Delsarte–Yudin bounds for 64 particles on the sphere S² with the logarithmic repulsion −ln r

N = 64 classical particles lie on the unit sphere in ℝ³, and r is the chord between two. The energy E sums −ln r over all 2016 pairs, and E₀ is its minimum.

Bounds are rounded outwards (lower ones down, upper ones up). Gaps come from the printed bounds.

With t = x·y = 1 − r²/2, a pair has f(t) = −½ ln(2 − 2t). The zonal polynomials of S² are P₁ = t, P₂ = (3t² − 1)/2, P₃ = (5t³ − 3t)/2, P₄ = (35t⁴ − 30t² + 3)/8, P₅ = (63t⁵ − 70t³ + 15t)/8, P₆ = (231t⁶ − 315t⁴ + 105t² − 5)/16, P₇ = (429t⁷ − 693t⁵ + 315t³ − 35t)/16, … By the addition theorem, each structure factor S_k = 1 + (1/32) Σ_pairs P_k(t) is a sum of squares. For h = Σ c_k P_k,
E = 2048 c₀ − 32 h(1) + Σ_pairs (f − h) + 32 Σ_(k≥1) c_k S_k,
so E₀ ≥ 2048 c₀ − 32 h(1) if h ≤ f and c₁, c₂, … ≥ 0.

Where should h touch f? The uniform moments are ⟨t^j⟩ = 0, 1/3, 0, 1/5, 0, 1/7, 0, 1/9, 0, … If S₁ to S_m vanished, a particle's 63 partners would have Σ t^j = 64⟨t^j⟩ − 1 = −1, 61/3, −1, 59/5, −1, 57/7, −1, 55/9, −1, … up to j = m. Rule m, the Gauss or Radau quadrature for these sums, puts w partners at each root t of a polynomial. As f's derivatives are nonnegative, its Hermite interpolant there is an h ≤ f. Each has c_k ≥ 0, and proves E₀ ≥ 32 Σ w f. The last column is the rule's own 1 + Σ w P_(m+1)(t), which no real configuration can make negative. The table skips some m, and its entries are calculated from the unrounded t and w.
m | polynomial | t (w) | f(t) | lower bound | S_(m+1)
1 | 63t + 1 | −0.016 (63) | −0.3544 | −715 | −30
2 | (t + 1)(93t − 29) | −1 (15.74), 0.312 (47.26) | −0.6931, −0.1597 | −591 | −33
3 | 90t² + 3t − 29 | −0.585 (31.46), 0.551 (31.54) | −0.5767, 0.05404 | −526.0 | −23
4 | (t + 1)(145t² − 52t − 29) | −1 (6.98), −0.303 (32.22), 0.661 (23.79) | −0.6931, −0.4787, 0.1945 | −500.5 | −24
7 | 420t⁴ + 35t³ − 345t² − 15t + 33 | −0.864 (10.88), −0.355 (20.41), 0.311 (20.45), 0.825 (11.26) | −0.6580, −0.4984, −0.1605, 0.5247 | −470.54 | −15
10 | (t + 1)(3927t⁵ − 1155t⁴ − 3570t³ + 770t² + 595t − 55) | −1 (1.72), −0.810 (9.88), −0.412 (15.01), 0.087 (16.16), 0.554 (13.11), 0.875 (7.12) | −0.6931, −0.6432, −0.5190, −0.3012, 0.05726, 0.6919 | −464.74 | −11
12 | (t + 1)(4719t⁶ − 792t⁵ − 5445t⁴ + 720t³ + 1485t² − 120t − 55) | −1 (1.22), −0.863 (7.18), −0.567 (11.47), −0.169 (13.56), 0.254 (13.11), 0.626 (10.36), 0.886 (6.09) | −0.6931, −0.6577, −0.5710, −0.4247, −0.1999, 0.1454, 0.7389 | −463.916 | −5.9
13 | degree 7 | −0.955 (3.66), −0.771 (7.99), −0.468 (11.1), −0.094 (12.53), 0.295 (12.05), 0.640 (9.73), 0.887 (5.93) | −0.6818, −0.6322, −0.5387, −0.3916, −0.1720, 0.1636, 0.7457 | −463.833 | 0
The rule for m = 14 is the same. Rule 13 has S₁₅ = 15, S₁₆ = 1.8, S₁₇ = −5.8, S₁₈ = 1.0, S₁₉ = −0.90.

For an explicit h of degree 7, round the nodes to −0.9, −0.9, −0.4, −0.4, 0.3, 0.3, 0.8, 0.8 (doubled where h is tangent). Calculated unrounded and shown to 5 decimals, f's divided differences are
order 0: −0.6675, −0.6675, −0.51481, −0.51481, −0.16824, −0.16824, 0.45815, 0.45815
order 1: 0.26316, 0.30538, 0.35714, 0.49511, 0.71429, 1.25276, 2.5
order 2: 0.08445, 0.10352, 0.19709, 0.31312, 1.07695, 2.49447
order 3: 0.03815, 0.07797, 0.16575, 0.63653, 2.83504
order 4: 0.03319, 0.07315, 0.39232, 1.83209
order 5: 0.0333, 0.18775, 1.19981
order 6: 0.09085, 0.59533
order 7: 0.29675
h = −0.6675 + 0.26316(t + 0.9) + 0.08445(t + 0.9)² + 0.03815(t + 0.9)²(t + 0.4) + 0.03319(t + 0.9)²(t + 0.4)² + 0.0333(t + 0.9)²(t + 0.4)²(t − 0.3) + 0.09085(t + 0.9)²(t + 0.4)²(t − 0.3)² + 0.29675(t + 0.9)²(t + 0.4)²(t − 0.3)²(t − 0.8)
= −0.3486 + 0.50207t + 0.28889t² + 0.15533t³ − 0.10988t⁴ + 0.01914t⁵ + 0.44695t⁶ + 0.29675t⁷
= −0.21043 + 0.70239 P₁ + 0.34264 P₂ + 0.19654 P₃ + 0.11419 P₄ + 0.0633 P₅ + 0.03096 P₆ + 0.01107 P₇.
Here f − h = (t + 0.9)²(t + 0.4)²(t − 0.3)²(t − 0.8)² f⁽⁸⁾(ξ)/40320 ≥ 0, h(1) = 1.2507 and E₀ ≥ −471.0.

Rule 13 violates S₁₇ ≥ 0. Linear programs go further, with h ≤ f proved in interval arithmetic.
degree | k > 13 held at S_k ≈ 0 | nearest shells t (w) with w ≥ 0.01, uncertified | lower bound | next S_k ≤ −0.002 (k ≤ 36) | seconds
17 | 17 | 0.306 (11.54), 0.642 (9.59), 0.888 (5.91) | −463.824 | S₁₈ = −3.8 | 0.1
18 | 17, 18 | 0.314 (11.04), 0.643 (9.52), 0.888 (5.9) | −463.822 | S₁₉ = −6.0 | 0.1
19 | 17, 18, 19 | 0.366 (7.22), 0.648 (9.15), 0.888 (5.86) | −463.809 | S₂₀ = −3.5 | 0.1
20 | 16, 17, 18, 19, 20 | 0.415 (4.62), 0.651 (8.88), 0.888 (5.85) | −463.805 | S₂₁ = −5.6 | 0.1
36 | 16, 17, 18, 19, 20, 21, 22, 23, 24, 27, 28, 32, 33, 34, 35, 36 | 0.581 (5.16), 0.68 (5.27), 0.889 (5.77) | −463.785 | – | 0.2

The best of 1000 numerical descents has, numerically, the point group D2, 16 kinds of site and the Delaunay coordinations 5 (×12), 6 (×52), with t from −0.999 to 0.907. Its verified energy gives −463.785 ≤ E₀ ≤ −463.654. Random positions average −389.38, so the correlation energy (the amount that the upper bound saves) is 74.27. Relative to the correlation energy, the gap is 338% at degree 1, 171% at 2, 84% at 3, 50% at 4, 9.3% at 7, 1.5% at 10, 0.35% at 12, 0.24% at 13, 0.23% at 17, 0.23% at 18, 0.21% at 19, 0.20% at 20 and 0.18% at 36.

Of the remaining gap of 0.131, Σ (f − h) supplies 43.4% (all shares are uncertified, and from unrounded values). Here the trial's pairs are assigned to the relaxed optimum's nearest shell in t, for the first 7 of 16:
r | partners, relaxed | partners, trial | share of gap
0.471 | 5.77 | 5.94 | 40.3%
0.800 | 5.27 | 4.81 | 2.4%
0.915 | 5.16 | 5.88 | 0.5%
1.173 | 8.57 | 7.25 | 0.1%
1.270 | 2.22 | 2.88 | under 0.1%
1.334 | 2.63 | 3.63 | under 0.1%
1.486 | 7.80 | 5.19 | under 0.1%
The S_k supply 56.6%, with 26.4% from those that the next table leaves out. Forbidding P_k at degree 36 adds the last column to the relative gap. A 0 means zero within the solvers' tolerance.
k | c_k | relaxed S_k | trial S_k | share of gap | loss
1 | 0.726 | 0 | 0 | 0% | 992%
2 | 0.379 | 0 | 2.9×10⁻⁶ | under 0.1% | 287%
10 | 0.0113 | 0 | 0.024 | 6.8% | 2.1%
11 | 0.00562 | 0 | 0.013 | 1.7% | 1.1%
12 | 0.00228 | 0 | 0.032 | 1.8% | 0.42%
13 | 0.000600 | 0 | 0.54 | 8.0% | 0.090%
14 | 0 | 3.4 | 4.7 | 0% | 0
15 | 0 | 9.3 | 5.5 | 0% | 0
16 | 0.000237 | 0 | 0.81 | 4.7% | 0.0011%
18 | 0.000614 | 0 | 0.48 | 7.2% | 0.023%

No slack term can exceed the gap, so a ground state has every r ≥ 0.23 (by interval bounds on the last f − h; the trial's least is 0.431) and S₁ ≤ 0.131/(32c₁) ≤ 0.0057, or |Σx| ≤ 0.61.